Raising a lower bound with cutting planes, one fixed square at a time: 8 electrons in 6 orbitals of 1,1-difluoroethane with its C2–F4 bond stretched to 1.60 Å

1,1-difluoroethane (C₂H₄F₂, SMILES CC(F)F, with its heavy atoms numbered from the left), with its C2–F4 bond stretched from 1.36 to 1.60 Å. Bond lengths in Å: C2–H8 1.10. We keep 8 electrons in 6 localized RHF/6-31G orbitals, and freeze the other 26. Filled in the mean field: 1 = σ(C2–H8), 2 = p′(F4), 3 = p(F4), 4 = σ(C2–F4). Empty: 5 = σ*(C2–F4), 6 = σ*(C2–H8).

Let a_p and b_p remove an up and a down electron from orbital p, and E_pq = a_p†a_q + b_p†b_q. Then H = Σ h_pq E_pq + ½ Σ (pq|rs) (E_pq E_rs − δ_qr E_ps) is defined by these rounded integrals, with h_pq = h_qp and (pq|rs) = (qp|rs) = (rs|pq). Any others are set to zero. That can drop small repulsion integrals, apart from their mean field, which we add to h. With that and the rounding, this H is only a model of the active space. Energies are in millihartree.
h11 = −3271, h22 = −4945, h33 = −4934, h44 = −5046, h55 = −3631, h66 = −2336, h12 = 35, h13 = −13, h14 = −147, h15 = −197, h16 = −309, h24 = 23, h26 = −108, h34 = 4, h36 = 58, h45 = 760, h46 = 66, h56 = −177
(11|11) = 713, (11|22) = 270, (11|33) = 268, (11|44) = 357, (11|55) = 453, (11|66) = 646, (22|22) = 891, (22|33) = 800, (22|44) = 703, (22|55) = 508, (22|66) = 266, (33|33) = 885, (33|44) = 702, (33|55) = 507, (33|66) = 265, (44|44) = 789, (44|55) = 610, (44|66) = 350, (55|55) = 608, (55|66) = 441, (66|66) = 637
(14|14) = 10, (15|15) = 32, (16|16) = 161, (23|23) = 44, (24|24) = 50, (25|25) = 18, (34|34) = 50, (35|35) = 18, (45|45) = 176, (46|46) = 11, (56|56) = 26
(11|16) = 17, (11|24) = −12, (11|26) = −12, (11|45) = 92, (11|46) = 26, (22|14) = 10, (22|15) = 30, (22|16) = 36, (22|26) = 35, (22|36) = −13, (22|45) = −211, (22|46) = −23, (22|56) = 27, (33|14) = 10, (33|15) = 30, (33|16) = 37, (33|26) = 30, (33|36) = −16, (33|45) = −209, (33|46) = −22, (33|56) = 27, (44|14) = 21, (44|15) = 39, (44|16) = 72, (44|26) = 18, (44|36) = −8, (44|45) = −139, (44|46) = −15, (44|56) = 30, (55|14) = 17, (55|15) = 20, (55|16) = 112, (55|56) = 9, (66|16) = −9, (66|24) = −8, (66|26) = −13, (66|45) = 88, (66|46) = 23
(14|15) = 17, (14|16) = 13, (14|56) = 13, (15|46) = 11, (15|56) = 25, (16|45) = 37, (24|25) = −26, (26|45) = −16, (34|35) = −25, (45|46) = 16, (45|56) = −11, (46|56) = 12

E₀ is the lowest energy of this finite-basis H for 8 electrons with total spin 0. ⟨H⟩ is linear in the moments γ_pq = ⟨E_pq⟩ and Γ(pq|rs) = ⟨E_pq E_rs⟩ − δ_qr γ_ps, the spin-free one- and two-electron reduced density matrices (RDMs). As H is real, we can take the state to be real, with γ_pq = γ_qp and Γ(pq|rs) = Γ(rs|pq) = Γ(qp|sr). Minimizing ⟨H⟩ over all values of the moments that meet a chosen set of necessary conditions is a semidefinite program, and gives a lower bound (the variational 2-RDM method, or bootstrap).

Our operators are the excitations E_pq, the triplet excitations M_pq = √6 b_p†a_q, the singlet pairs S_pq = b_q a_p + b_p a_q, the triplet pairs T_pq = √6 a_q a_p, the hole pairs S† and T†, and c_p = √2 a_p and c†. The square roots only clear fractions. Averaging a state over all directions of its spin leaves γ and Γ unchanged, so we always do so, for trial states too. Then γ and Γ determine the averages of our operators' products, through ⟨a_p†a_q⟩ = γ_pq/2, ⟨a_p†b_r†b_s a_q⟩ = [2Γ(pq|rs) + Γ(ps|rq)]/6 and ⟨a_p†a_r†a_s a_q⟩ = [Γ(pq|rs) − Γ(ps|rq)]/6, and the same with a and b exchanged.

The N-representability conditions that we impose are:
- Sum rules, two for the number of electrons and one for the total spin: Σ γ_pp = 8, Σ_r Γ(pq|rr) = 7γ_pq and Σ_r Γ(pr|rq) = −2γ_pq.
- The square O†O has ⟨O†O⟩ ≥ 0 for every real combination O of the operators in a chosen basis, so that their moment matrix ⟨A†B⟩ is positive semidefinite. It has a block for each type of operator, and the constant 1 counts as type E. Complete blocks give the P (S, T), Q (S†, T†) and G (E, M) conditions.

For a cubic operator O, the three-body terms cancel in the anticommutator {O†, O} = O†O + OO†, which we take as its square. So ⟨{O†, O}⟩ ≥ 0 is one more condition on the same moments (Erdahl). Cubic operators in the basis get blocks of their own, with entries ⟨{A†, B}⟩. The blocks Ec and Ma hold the products E_pq c_r (spin 1/2) and M_pq a_r (spin 3/2), and if complete they give the T2 condition. Sc and Ta hold S_pq c_r (spin 1/2) and T_pq a_r (spin 3/2), and give T1. Not all are independent, as S_pq c_r + S_qr c_p + S_rp c_q = 0.

This H is small enough to diagonalize, so we do that first. To make a trial state, we take the main kets of the exact lowest state, and optimize and round their amplitudes. This trial state, which we don't normalize, gives an upper bound. In its kets, pq creates the singlet pair a_p†b_q† + a_q†b_p†, and pp creates a_p†b_p†.
ψ = 1000|11 22 33 44⟩ − 115|11 22 33 55⟩ − 91|22 33 44 66⟩ + 21|11 22 33 45⟩ − 19|16 22 33 45⟩ − 17|22 33 44 55⟩ + 11|22 33 55 66⟩ − 10|11 22 33 56⟩ − 10|11 22 44 55⟩ − 10|11 33 44 55⟩ − 10|15 22 33 46⟩ + 8|11 26 33 45⟩ − 6|14 22 33 55⟩ − 4|11 22 33 66⟩ − 4|14 22 33 66⟩ + 4|16 22 33 55⟩ − 3|11 26 33 44⟩ − 3|11 26 33 55⟩ − 3|15 22 33 44⟩ + 2|12 33 44 66⟩ − 2|16 22 33 44⟩ − 2|22 33 45 66⟩ + |15 22 33 66⟩ + |22 33 46 55⟩
Its energy is U ≈ −21060.786, and its correlation energy, counted from its first ket, is 39. The orbitals hold 1.98, 2.00, 2.00, 1.97, 0.03 and 0.02 electrons. By the gap we mean U minus the lower bound, and by a gain or loss a rise or fall of the lower bound. We also use E₀ to judge our progress and decide when to stop.

We start with every linear and quadratic operator in the basis. The bound is then −21062.132.

Instead of enlarging the basis, we now add cutting planes: single conditions ⟨{O†, O}⟩ ≥ 0, in which O has up to 5 terms with fixed coefficients. The most violated cut on a few operators is the lowest eigenvector of their moment matrix at the minimizer. We also try 1 − θ times that matrix plus θ times the trial state's, which favours an O that nearly annihilates ψ. The eigenvectors are scaled and rounded to integers.

If the square averages to −v at the minimizer and to s in ψ, then moving the minimizer a fraction v/(v + s) of the way to ψ satisfies the cut. So its gain has the ceiling gap × v/(v + s). At each step we search the cubic operators for small sets that give a violated cut, and shortlist up to ten by cheap estimates that use ψ. We make their cuts for θ = 0, 0.5, 0.8 and 0.95, and discard any that the minimizer satisfies. We try the rest by solving again, and keep the best. Those that we show or work through are picked afterwards: the winner, and a random sample that favours cuts from the same set. Choices are made before rounding, and ties or very near ties are broken arbitrarily. Gains, losses and computed bounds follow from the rounded gaps, so a very small gain or loss shows as zero. Moments, matrix entries, weights and other diagnostics are each rounded from unrounded values, so they can disagree in the last digits, or show as zero when small. Numbers are computed in floating point unless they are called proved. Proved bounds are rounded outwards, and the windows between them come from the printed numbers, as do percentages. By the minimizer we mean the optimal moments, taken near their analytic centre if they aren't unique.

Steps 1 to 4, showing only what we keep:
step | gap | θ | O | ⟨{O†, O}⟩ | in ψ | ceiling | gain
1 | 1.346 | 0.5 | 4 M11a6 − 2 M14a5 − M41a5 − M44a6 | −0.13 | 0.018 | 1.18 | 0.635
2 | 0.711 | 0 | 3 S11c6 + 3 S15c4 − 2 S45c6 | −0.042 | 0.034 | 0.39 | 0.031
3 | 0.680 | 0.8 | 10 M44a5 − 8 M41a6 + 3 M55a6 − 2 M14a6 | −0.23 | 0.074 | 0.51 | 0.055
4 | 0.625 | 0 | 8 M41a6 − 6 M11a6 − 3 M61a6 + M14a6 | −0.24 | 0.075 | 0.48 | 0.035

The dual solution is a certificate: it writes ⟨H⟩ as the bound plus nonnegative terms, such as weighted squares. A term's slack is its value in ψ, so the slacks add up to the gap and show where the bound, or ψ, falls short. In a tight certificate, an operator's square can therefore have a large weight only if the operator nearly annihilates ψ. A certificate's split into squares isn't unique, so squares that we quote in different places can come from different splits.

Step 5. The gap is 0.590. We try 13 cuts, and show 7.
Slack in each block or other part of the certificate, leaving out any that rounds to zero: E 0.24, M 0.05, S 0.03, S† 0.09, T† 0.04, cuts 0.14.
The minimizer has Γ(11|15) = 0.002 (−0.006 in ψ; coefficient 0 in ⟨H⟩) and γ15 = 0.001 (−0.005 in ψ; coefficient −394 in ⟨H⟩, counting every term with this moment). For A = M11a4, B = M54a5 and C = M14a5,
⟨{A†, A}⟩ = 3γ11 − 3Γ(11|11) − Γ(11|44) − 2Γ(14|41) = 0.0000
⟨{A†, B}⟩ = Γ(11|55) + 2Γ(15|51) = −0.0020, ⟨{B†, B}⟩ = 3γ55 − Γ(44|55) − 2Γ(45|54) − 3Γ(55|55) = 0.0014
⟨{A†, C}⟩ = 3Γ(11|15) + Γ(14|45) − Γ(15|44) = 0.0014, ⟨{B†, C}⟩ = 3γ15 − Γ(14|45) − 2Γ(15|44) − 3Γ(15|55) = 0.0011, ⟨{C†, C}⟩ = 3γ11 − 2Γ(11|44) − 2Γ(11|55) − Γ(14|41) − Γ(15|51) + Γ(44|55) − Γ(45|54) = 0.003
In ψ, these entries are 0.00115; −0.0010, 0.0018; −0.0001, −0.0003, 0.0024.
θ | O | ⟨{O†, O}⟩ | in ψ | ceiling | gain
0 | 3A + 2B − C | −0.028 | 0.010 | 0.43 | 0.020
0.8 | 3A + 2B | −0.018 | 0.0056 | 0.45 | 0.012
0.95 | 2 M11a4 − M51a6 | −0.0042 | 0.0027 | 0.36 | 0.013
0.95 | 11 M11a4 + M61a5 | −0.094 | 0.039 | 0.42 | 0.011
0.95 | 4 S15c4 + 2 S56c4 + S11c6 | −0.021 | 0.028 | 0.253 | 0.014
0 | 4 S15c6 − 2 S11c6 − S16c5 + S45c6 | −0.038 | 0.022 | 0.37 | 0.016
0.5 | 2 S15c4 + 2 S46c1 + S56c4 | −0.010 | 0.0086 | 0.32 | 0.013
We keep the square of 3 M11a4 + 2 M54a5 − M14a5. Since M14a5 puts an electron into the nearly full σ(C2–H8), and its adjoint puts an electron into the nearly full σ(C2–F4), both nearly annihilate ψ, and its square averages to only 0.0024 there.

Step 6. The gap is 0.570. We try 16 cuts, and show 7.
The minimizer has γ46 = 0.005 (0.000 in ψ; coefficient 132 in ⟨H⟩). For A = S15c4, B = S46c1, C = S56c4 and D = S66c1,
⟨{A†, A}⟩ = 4 − 2γ11 − 2γ44 − 2γ55 + Γ(11|44) + 2Γ(11|55) + 2Γ(15|51) + Γ(44|55) = 0.0017
⟨{A†, B}⟩ = γ56 − Γ(11|56) − Γ(15|61) − Γ(44|56) − Γ(45|64) = −0.00080, ⟨{B†, B}⟩ = 4 − 2γ11 − 2γ44 − 2γ66 + Γ(11|44) + Γ(11|66) + 2Γ(44|66) + 2Γ(46|64) = 0.00045
⟨{A†, C}⟩ = −2γ16 + 2Γ(15|56) + Γ(16|44) + 2Γ(16|55) = −0.0037, ⟨{B†, C}⟩ = γ15 + Γ(14|45) − Γ(15|66) − Γ(16|65) = −0.00023, ⟨{C†, C}⟩ = 4 − 2γ44 − 2γ55 − 2γ66 + Γ(44|55) + Γ(44|66) + 2Γ(55|66) + 2Γ(56|65) = 0.0071
⟨{A†, D}⟩ = −2Γ(46|56) = 0.0004, ⟨{B†, D}⟩ = −4γ46 + 2Γ(11|46) + 4Γ(46|66) = −0.0008, ⟨{C†, D}⟩ = 2Γ(14|65) = −0.0019, ⟨{D†, D}⟩ = 8 − 4γ11 − 8γ66 + 4Γ(11|66) + 4Γ(66|66) = 0.0018
In ψ, these entries are 0.00208; −0.00003, 0.00045; −0.00144, −0.00019, 0.0052; 0.0005, 0.00018, −0.0019, 0.0029.
θ | O | ⟨{O†, O}⟩ | in ψ | ceiling | gain
0 | 2A + 2B + C + D | −0.010 | 0.010 | 0.285 | 0.007
0.5 | 3B + 2A + C + D | −0.013 | 0.012 | 0.30 | 0.006
0.8 | 6B + 2A + C + D | −0.017 | 0.024 | 0.236 | 0.001
0 | 3 M11a4 − 2 M14a5 + 2 M41a4 + 2 M54a5 + 2 M64a5 | −0.025 | 0.013 | 0.38 | 0.013
0.5 | 4 M11a4 + 2 M44a5 + 2 M54a5 + M41a4 | −0.019 | 0.0066 | 0.42 | 0.004
0 | 6 M11a6 − 6 M51a5 − 4 M14a5 − 3 M55a6 − M54a6 | −0.13 | 0.10 | 0.32 | 0.012
0 | 4 M11a6 − 4 M55a6 − 3 M14a5 − 3 M51a5 | −0.052 | 0.046 | 0.30 | 0.009
We keep the square of 3 M11a4 − 2 M14a5 + 2 M41a4 + 2 M54a5 + 2 M64a5. Since M64a5 takes an electron from the nearly empty σ*(C2–F4), and its adjoint takes an electron from the nearly empty σ*(C2–H8), both nearly annihilate ψ, and its square averages to only 0.0033 there.

Step 7. The gap is 0.557. We try 16 cuts, and show 8.
The minimizer has Γ(55|66) = 0.0045 (0.0021 in ψ). For A = M11a4, B = M51a6 and C = M54a5,
⟨{A†, A}⟩ = 3γ11 − 3Γ(11|11) − Γ(11|44) − 2Γ(14|41) = 0.00045
⟨{A†, B}⟩ = −Γ(14|65) − 2Γ(15|64) = 0.00157, ⟨{B†, B}⟩ = 3γ55 − 2Γ(11|55) + Γ(11|66) − Γ(15|51) − Γ(16|61) − 2Γ(55|66) − Γ(56|65) = 0.0023
⟨{A†, C}⟩ = Γ(11|55) + 2Γ(15|51) = −0.00129, ⟨{B†, C}⟩ = Γ(14|65) − Γ(15|64) = −0.0005, ⟨{C†, C}⟩ = 3γ55 − Γ(44|55) − 2Γ(45|54) − 3Γ(55|55) = 0.0020
In ψ, these entries are 0.00115; 0.0011, 0.0025; −0.000995, −0.0009, 0.0018.
θ | O | ⟨{O†, O}⟩ | in ψ | ceiling | gain
0 | 2A − B + C | −0.0043 | 0.0023 | 0.36 | 0.004
0.5 | 3A − B + C | −0.0078 | 0.0039 | 0.37 | 0.005
0.95 | 4A + 2C − B | −0.014 | 0.0070 | 0.37 | 0.004
0.8 | 3 M11a6 − 2 M14a5 − 2 M51a5 − 2 M55a6 | −0.021 | 0.018 | 0.30 | 0.008
0 | M11a6 − M14a5 − M51a5 − M55a6 + M64a5 | −0.0067 | 0.0046 | 0.33 | 0.012
0 | 3 S15c4 + 2 S11c6 − 2 S12c6 + 2 S56c4 − S16c4 | −0.028 | 0.022 | 0.31 | 0.017
0.95 | 2 S15c4 + S11c6 − S12c6 + S56c4 | −0.0069 | 0.0078 | 0.261 | 0.012
0.8 | 3 S11c6 + 3 S66c1 − 2 S12c6 − 2 S45c6 + S16c2 | −0.027 | 0.029 | 0.269 | 0.006
We keep the square of 3 S15c4 + 2 S11c6 − 2 S12c6 + 2 S56c4 − S16c4.

Step 8. The gap is 0.540. We try 12 cuts, and show 5.
Terms with most slack, taking at most one from each block: the square of E45 + 0.53 E66 + 0.52 E11 − 0.8 + … with weight 236 has 0.14; the square of M44a5 − 0.8 M41a6 + 0.3 M55a6 − 0.2 M14a6 with weight 71 has 0.05.
The minimizer has γ45 = 0.0379 (0.0362 in ψ; coefficient 1520 in ⟨H⟩) and γ66 = 0.0190 (0.0181 in ψ). For A = S16c5, B = S16c4 and C = S66c4,
⟨{A†, A}⟩ = 4 − 2γ11 − 2γ55 − 2γ66 + Γ(11|55) + 2Γ(11|66) + 2Γ(16|61) + Γ(55|66) = 0.00324
⟨{A†, B}⟩ = −2γ45 + Γ(11|45) + Γ(45|66) = −0.00041, ⟨{B†, B}⟩ = 4 − 2γ11 − 2γ44 − 2γ66 + Γ(11|44) + 2Γ(11|66) + 2Γ(16|61) + Γ(44|66) = 0.0033
⟨{A†, C}⟩ = 2Γ(16|54) = 0.0223, ⟨{B†, C}⟩ = −4γ16 + 2Γ(16|44) + 4Γ(16|66) = 0.0095, ⟨{C†, C}⟩ = 8 − 4γ44 − 8γ66 + 4Γ(44|66) + 4Γ(66|66) = 0.172
In ψ, these entries are 0.003716; −0.00016, 0.0036; 0.02184, 0.0076, 0.172.
θ | O | ⟨{O†, O}⟩ | in ψ | ceiling | gain
0 | 6A + 3B − C | −0.021 | 0.025 | 0.247 | 0.013
0.8 | 7A + 3B − C | −0.026 | 0.028 | 0.260 | 0.013
0.8 | 6 M44a5 − 4 M41a6 − M14a6 + M42a6 | −0.018 | 0.017 | 0.278 | 0.006
0.5 | 6 S16c5 + 3 S16c4 − S56c4 − S66c1 − S66c4 | −0.029 | 0.022 | 0.31 | 0.019
0 | 6 S16c5 + 3 S16c4 − 2 S66c1 − S66c4 | −0.027 | 0.036 | 0.231 | 0.010
We keep the square of 6 S16c5 + 3 S16c4 − S56c4 − S66c1 − S66c4.

Step 9. The gap is 0.521. We try 20 cuts, and show 5.
For A = M11a4 and B = M61a5,
⟨{A†, A}⟩ = 3γ11 − 3Γ(11|11) − Γ(11|44) − 2Γ(14|41) = 0.00037
⟨{A†, B}⟩ = −Γ(14|56) − 2Γ(16|54) = −0.00927, ⟨{B†, B}⟩ = 3γ66 + Γ(11|55) − 2Γ(11|66) − Γ(15|51) − Γ(16|61) − 2Γ(55|66) − Γ(56|65) = 0.128
In ψ, these entries are 0.00115; −0.01047, 0.130.
θ | O | ⟨{O†, O}⟩ | in ψ | ceiling | gain
0 | 12A + B | −0.041 | 0.044 | 0.251 | 0.001
0.95 | 11A + B | −0.031 | 0.039 | 0.231 | 0.001
0.95 | 9 M11a5 − 4 M54a5 + 3 M41a6 + 2 M14a6 + M51a5 | −0.093 | 0.040 | 0.36 | 0.008
0.8 | 11 M11a5 − 6 M54a5 + 2 M14a6 + 2 M51a5 | −0.11 | 0.069 | 0.32 | 0.004
0.95 | 12 S15c6 − 8 S46c1 − 3 S66c1 + 2 S45c1 + S55c1 | −0.10 | 0.087 | 0.279 | 0.002
We keep the square of 9 M11a5 − 4 M54a5 + 3 M41a6 + 2 M14a6 + M51a5.

Step 10. The gap is 0.513. We try 17 cuts, and show 4.
The minimizer has Γ(14|61) = −0.004 (0.000 in ψ; coefficient 26 in ⟨H⟩). For A = M11a4, B = M54a5 and C = M11a6,
⟨{A†, A}⟩ = 3γ11 − 3Γ(11|11) − Γ(11|44) − 2Γ(14|41) = 0.00045
⟨{A†, B}⟩ = Γ(11|55) + 2Γ(15|51) = −0.0017, ⟨{B†, B}⟩ = 3γ55 − Γ(44|55) − 2Γ(45|54) − 3Γ(55|55) = 0.0023
⟨{A†, C}⟩ = −Γ(11|46) − 2Γ(14|61) = 0.0009, ⟨{B†, C}⟩ = 0, ⟨{C†, C}⟩ = 3γ11 − 3Γ(11|11) − Γ(11|66) − 2Γ(16|61) = 0.002
In ψ, these entries are 0.00115; −0.0010, 0.00182; 0.00054, 0, 0.0016.
θ | O | ⟨{O†, O}⟩ | in ψ | ceiling | gain
0 | 3A + 2B − C | −0.011 | 0.0040 | 0.38 | 0.003
0.95 | 8 M44a5 − 3 M41a6 − M14a6 | −0.014 | 0.022 | 0.200 | 0.002
0.95 | 37 S46c1 + 8 S56c1 + 4 S44c5 + 2 S66c4 − S11c5 | −0.58 | 0.56 | 0.261 | 0.002
0.5 | 8 S11c6 + 7 S15c4 − 6 S14c5 + 4 S16c2 − 2 S44c6 | −0.12 | 0.19 | 0.199 | 0.007
We keep the square of 8 S11c6 + 7 S15c4 − 6 S14c5 + 4 S16c2 − 2 S44c6.

Step 11. The gap is 0.506. We try 21 cuts, and show 7.
The minimizer has γ45 = 0.0375 (0.0362 in ψ; coefficient 1520 in ⟨H⟩) and γ66 = 0.0189 (0.0181 in ψ). For A = S46c1, B = S56c1, C = S66c4 and D = S11c5,
⟨{A†, A}⟩ = 4 − 2γ11 − 2γ44 − 2γ66 + Γ(11|44) + Γ(11|66) + 2Γ(44|66) + 2Γ(46|64) = 0.00019
⟨{A†, B}⟩ = −2γ45 + Γ(11|45) + 2Γ(45|66) + 2Γ(46|65) = −0.00033, ⟨{B†, B}⟩ = 4 − 2γ11 − 2γ55 − 2γ66 + Γ(11|55) + Γ(11|66) + 2Γ(55|66) + 2Γ(56|65) = 0.00553
⟨{A†, C}⟩ = 2γ16 + 2Γ(14|46) − 2Γ(16|66) = −0.00265, ⟨{B†, C}⟩ = 2Γ(14|56) = −0.0277, ⟨{C†, C}⟩ = 8 − 4γ44 − 8γ66 + 4Γ(44|66) + 4Γ(66|66) = 0.170
⟨{A†, D}⟩ = −2Γ(14|56) − 2Γ(16|54) = 0.0053, ⟨{B†, D}⟩ = 2γ16 − 2Γ(11|16) − 2Γ(15|56) − 2Γ(16|55) = 0.0066, ⟨{C†, D}⟩ = 0, ⟨{D†, D}⟩ = 8 − 8γ11 − 4γ55 + 4Γ(11|11) + 4Γ(11|55) = 0.17
In ψ, these entries are 0.00045; 0.00019, 0.0044; −0.0025, −0.0227, 0.172; 0.0009, 0.0051, 0, 0.175.
θ | O | ⟨{O†, O}⟩ | in ψ | ceiling | gain
0 | 15A + 10B + 2C − D | −0.21 | 0.27 | 0.221 | 0.004
0.5 | 21A + 11B + 2C − D | −0.36 | 0.32 | 0.268 | 0.004
0.8 | 31A + 11B + 2C − D | −0.54 | 0.48 | 0.268 | 0.003
0.95 | 40A + 9B + 2C − D | −0.60 | 0.70 | 0.234 | 0.002
0.8 | 5 M11a6 − 5 M14a5 − 3 M44a5 − 2 M11a4 − M41a5 | −0.052 | 0.0025 | 0.48 | 0.008
0.8 | 4 M11a4 + 3 M54a5 + 2 M14a5 + 2 M44a5 | −0.025 | 0.0088 | 0.37 | 0.002
0.95 | 33 S46c1 + 16 S56c1 + 7 S56c4 + 3 S66c4 − S11c5 | −0.92 | 0.41 | 0.35 | 0.005
We keep the square of 5 M11a6 − 5 M14a5 − 3 M44a5 − 2 M11a4 − M41a5.

Step 12. The gap is 0.498. We try 18 cuts, and show 7.
The minimizer has Γ(55|55) = 0.0277 (0.0272 in ψ) and Γ(14|56) = −0.0136 (−0.0114 in ψ; coefficient 26 in ⟨H⟩). For A = M54a5, B = M65a6, C = M51a5 and D = M61a5,
⟨{A†, A}⟩ = 3γ55 − Γ(44|55) − 2Γ(45|54) − 3Γ(55|55) = 0.00216
⟨{A†, B}⟩ = Γ(45|66) + 2Γ(46|65) = −0.00029, ⟨{B†, B}⟩ = 3γ66 − Γ(55|66) − 2Γ(56|65) − 3Γ(66|66) = 0.0022
⟨{A†, C}⟩ = −Γ(14|55) − 2Γ(15|54) = 0.00116, ⟨{B†, C}⟩ = Γ(15|66) + 2Γ(16|65) = −0.0005, ⟨{C†, C}⟩ = 3γ55 − Γ(11|55) − 2Γ(15|51) − 3Γ(55|55) = 0.0086
⟨{A†, D}⟩ = −2Γ(14|56) − Γ(16|54) = 0.01606, ⟨{B†, D}⟩ = Γ(15|56) − Γ(16|55) + 3Γ(16|66) = 0.0058, ⟨{C†, D}⟩ = 3γ56 − 2Γ(11|56) − Γ(15|61) − 3Γ(55|56) = −0.0075, ⟨{D†, D}⟩ = 3γ66 + Γ(11|55) − 2Γ(11|66) − Γ(15|51) − Γ(16|61) − 2Γ(55|66) − Γ(56|65) = 0.128
In ψ, these entries are 0.001815; 0.00035, 0.0019; 0.00091, −0.0001, 0.0082; 0.01183, 0.0050, −0.0065, 0.1304.
θ | O | ⟨{O†, O}⟩ | in ψ | ceiling | gain
0 | 12A + 4B − 3C − 2D | −0.12 | 0.13 | 0.239 | 0.007
0.5 | 8A − 2C + 2B − D | −0.043 | 0.035 | 0.275 | 0.005
0.95 | 9A − 2C − D + B | −0.036 | 0.037 | 0.246 | 0.003
0.5 | 7 M11a6 − 2 M41a4 − 2 M41a6 + 2 M61a6 − M41a5 | −0.038 | 0.028 | 0.287 | 0.006
0.5 | 5 S46c1 + 5 S56c1 − 2 S16c4 + S66c4 | −0.048 | 0.040 | 0.272 | 0.005
0.5 | 11 S46c1 + 11 S56c1 + 7 S66c1 + 2 S66c4 − S55c1 | −0.37 | 0.091 | 0.40 | 0.011
0.8 | 7 S46c1 + 5 S56c1 + 3 S56c4 + 3 S66c1 + S66c4 | −0.093 | 0.030 | 0.38 | 0.009
We keep the square of 11 S46c1 + 11 S56c1 + 7 S66c1 + 2 S66c4 − S55c1.

Step 13. The gap is 0.487. We try 17 cuts, and show 7.
The minimizer has Γ(11|55) = 0.0557 (0.0564 in ψ). For A = M11a4, B = M54a5 and C = M51a5,
⟨{A†, A}⟩ = 3γ11 − 3Γ(11|11) − Γ(11|44) − 2Γ(14|41) = 0.00056
⟨{A†, B}⟩ = Γ(11|55) + 2Γ(15|51) = −0.00142, ⟨{B†, B}⟩ = 3γ55 − Γ(44|55) − 2Γ(45|54) − 3Γ(55|55) = 0.0023
⟨{A†, C}⟩ = −Γ(14|55) − 2Γ(15|54) = 0.0011, ⟨{B†, C}⟩ = −Γ(14|55) − 2Γ(15|54) = 0.0011, ⟨{C†, C}⟩ = 3γ55 − Γ(11|55) − 2Γ(15|51) − 3Γ(55|55) = 0.009
In ψ, these entries are 0.001148; −0.000995, 0.001815; 0.00091, 0.00091, 0.0082.
θ | O | ⟨{O†, O}⟩ | in ψ | ceiling | gain
0 | 5A + 3B − C | −0.017 | 0.0088 | 0.32 | 0.002
0.8 | 4A + 3B − C | −0.011 | 0.0063 | 0.31 | 0.001
0 | 10 M11a4 + 9 M54a5 − 4 M51a6 − 2 M51a5 − M61a5 | −0.15 | 0.074 | 0.33 | 0.005
0.5 | 3 M11a4 − M51a6 + M54a5 | −0.0055 | 0.0039 | 0.285 | 0.003
0.5 | 4 M11a4 + 2 M54a5 − M51a6 − M64a5 | −0.015 | 0.0093 | 0.30 | 0.003
0.8 | 4 M11a4 + 3 M54a5 − M64a5 | −0.011 | 0.012 | 0.233 | 0.001
0.5 | 16 M41a6 − 10 M11a6 − 9 M65a6 − 6 M42a6 + M14a6 | −0.17 | 0.21 | 0.218 | 0.002
We keep the square of 10 M11a4 + 9 M54a5 − 4 M51a6 − 2 M51a5 − M61a5.

Step 14. The gap is 0.482. We try 17 cuts, and show 6.
The minimizer has Γ(14|61) = −0.003 (0.000 in ψ; coefficient 26 in ⟨H⟩) and Γ(55|66) = 0.0043 (0.0021 in ψ). For A = M11a4, B = M51a6 and C = M11a6,
⟨{A†, A}⟩ = 3γ11 − 3Γ(11|11) − Γ(11|44) − 2Γ(14|41) = 0.00094
⟨{A†, B}⟩ = −Γ(14|65) − 2Γ(15|64) = 0.00140, ⟨{B†, B}⟩ = 3γ55 − 2Γ(11|55) + Γ(11|66) − Γ(15|51) − Γ(16|61) − 2Γ(55|66) − Γ(56|65) = 0.00197
⟨{A†, C}⟩ = −Γ(11|46) − 2Γ(14|61) = 0.00078, ⟨{B†, C}⟩ = 3γ15 − 3Γ(11|15) − 2Γ(15|66) − Γ(16|65) = −0.00041, ⟨{C†, C}⟩ = 3γ11 − 3Γ(11|11) − Γ(11|66) − 2Γ(16|61) = 0.0026
In ψ, these entries are 0.00115; 0.00110, 0.00255; 0.00054, 0.00026, 0.00156.
θ | O | ⟨{O†, O}⟩ | in ψ | ceiling | gain
0 | 3A − 2B − C | −0.0042 | 0.0067 | 0.186 | 0.001
0.8 | 2A − C − B | −0.0012 | 0.0027 | 0.148 | 0.001
0.5 | 14 M11a4 − 8 M51a6 − 7 M11a6 + 5 M41a6 + M14a6 | −0.14 | 0.12 | 0.260 | 0.003
0 | 5 M14a5 − 5 M64a5 + 4 M51a5 + 4 M55a6 − 3 M11a6 | −0.041 | 0.094 | 0.146 | 0.002
0.5 | 4 S11c6 + 4 S66c1 + 3 S15c4 − 3 S45c6 + 2 S16c2 | −0.039 | 0.051 | 0.209 | 0.004
0.95 | 5 S11c6 + 4 S66c1 + 3 S16c2 − 3 S45c6 − S45c1 | −0.027 | 0.059 | 0.151 | 0.001
We keep the square of 4 S11c6 + 4 S66c1 + 3 S15c4 − 3 S45c6 + 2 S16c2.

Step 15. The gap is 0.478. We try 17 cuts, and show 6.
The minimizer has γ66 = 0.0189 (0.0181 in ψ) and γ15 = −0.0059 (−0.0054 in ψ; coefficient −394 in ⟨H⟩). For A = S15c6, B = S11c6, C = S16c2, D = S45c6 and F = S56c2,
⟨{A†, A}⟩ = 4 − 2γ11 − 2γ55 − 2γ66 + 2Γ(11|55) + Γ(11|66) + 2Γ(15|51) + Γ(55|66) = 0.00079
⟨{A†, B}⟩ = −4γ15 + 4Γ(11|15) + 2Γ(15|66) = 0.00077, ⟨{B†, B}⟩ = 8 − 8γ11 − 4γ66 + 4Γ(11|11) + 4Γ(11|66) = 0.0037
⟨{A†, C}⟩ = γ25 − Γ(11|25) − Γ(12|51) + Γ(26|65) = 0.00027, ⟨{B†, C}⟩ = 2γ12 − 2Γ(11|12) + 2Γ(16|62) = −0.00234, ⟨{C†, C}⟩ = 4 − 2γ11 − 2γ22 − 2γ66 + Γ(11|22) + 2Γ(11|66) + 2Γ(16|61) + Γ(22|66) = 0.0037
⟨{A†, D}⟩ = −2γ14 + 2Γ(14|55) + Γ(14|66) + 2Γ(15|54) = −0.00120, ⟨{B†, D}⟩ = 4Γ(14|15) = 0.00272, ⟨{C†, D}⟩ = −Γ(14|25) − Γ(15|24) = −0.0001, ⟨{D†, D}⟩ = 4 − 2γ44 − 2γ55 − 2γ66 + 2Γ(44|55) + Γ(44|66) + 2Γ(45|54) + Γ(55|66) = 0.0084
⟨{A†, F}⟩ = γ12 − Γ(12|55) − Γ(15|52) + Γ(16|62) = −0.00128, ⟨{B†, F}⟩ = −2Γ(12|15) = 0.00001, ⟨{C†, F}⟩ = −2γ15 + Γ(15|22) + 2Γ(15|66) + 2Γ(16|65) = 0.0007, ⟨{D†, F}⟩ = γ24 − Γ(24|55) − Γ(25|54) + Γ(26|64) = −0.00048, ⟨{F†, F}⟩ = 4 − 2γ22 − 2γ55 − 2γ66 + Γ(22|55) + Γ(22|66) + 2Γ(55|66) + 2Γ(56|65) = 0.0076
In ψ, these entries are 0.00060; −0.00027, 0.00431; 0.00012, −0.00180, 0.00403; −0.00103, 0.00293, 0, 0.0077; −0.00093, −0.00003, 0, −0.00047, 0.0049.
θ | O | ⟨{O†, O}⟩ | in ψ | ceiling | gain
0 | 6A − 4B − 3C + 2D + F | −0.033 | 0.044 | 0.205 | 0.004
0.5 | 7A − 3B − 2C + 2D + F | −0.028 | 0.028 | 0.239 | 0.004
0.8 | 8A − 2B + 2D + 2F − C | −0.013 | 0.020 | 0.188 | 0.000
0.95 | 10 M11a6 − 10 M14a5 + 3 M11a5 − 2 M41a5 | −0.025 | 0.017 | 0.285 | 0.000
0.5 | 10 M11a6 − 8 M14a5 + 3 M11a5 + 3 M54a5 − 2 M41a5 | −0.073 | 0.026 | 0.35 | 0.005
0 | 8 M44a5 − 7 M11a5 − 6 M41a6 − 3 M14a6 − 3 M64a6 | −0.071 | 0.11 | 0.188 | 0.003
We keep the square of 10 M11a6 − 8 M14a5 + 3 M11a5 + 3 M54a5 − 2 M41a5.

Step 16, showing only what we keep:
step | gap | θ | O | ⟨{O†, O}⟩ | in ψ | ceiling | gain
16 | 0.473 | 0.5 | 11 M44a5 − 7 M41a6 − 2 M14a6 − 2 M44a6 − 2 M64a6 | −0.050 | 0.054 | 0.227 | 0.006

With 16 cuts, the bound is −21061.253 and the gap is 0.467. We stop here, because our limited search finds no candidate that gains much, though a wider one might. These are the cuts' weights in the final certificate, and what each is now worth:
step | gain when added | weight now | loss if removed now
1 | 0.635 | 0 | 0.000
2 | 0.031 | 0 | 0.000
3 | 0.055 | 0.44 | 0.022
4 | 0.035 | 0 | 0.000
5 | 0.020 | 0 | 0.000
6 | 0.013 | 0.16 | 0.001
7 | 0.017 | 0 | 0.000
8 | 0.019 | 0.93 | 0.009
9 | 0.008 | 0.33 | 0.035
10 | 0.007 | 0.13 | 0.008
11 | 0.008 | 0.10 | 0.001
12 | 0.011 | 0.048 | 0.007
13 | 0.005 | 0.12 | 0.014
14 | 0.004 | 0.29 | 0.007
15 | 0.005 | 0.12 | 0.004
16 | 0.006 | 0.24 | 0.006
Putting the cuts' terms into the basis instead (33 more operators), so that the solver can choose the coefficients, leaves a gap of 0.363.

Completing every cubic block would leave a gap of 0.032.

The sum-of-squares certificate for the conditions that we chose, rounded to rational numbers and verified in exact arithmetic, proves E₀ ≥ −21061.254.

With the trial state, we have proved −21061.254 ≤ E₀ ≤ −21060.786, a window of 0.468, or 1.2% of ψ's correlation energy. Our earlier diagonalization gave E₀ ≈ −21060.817, so the lower bound is off by 0.437 and the upper by 0.031.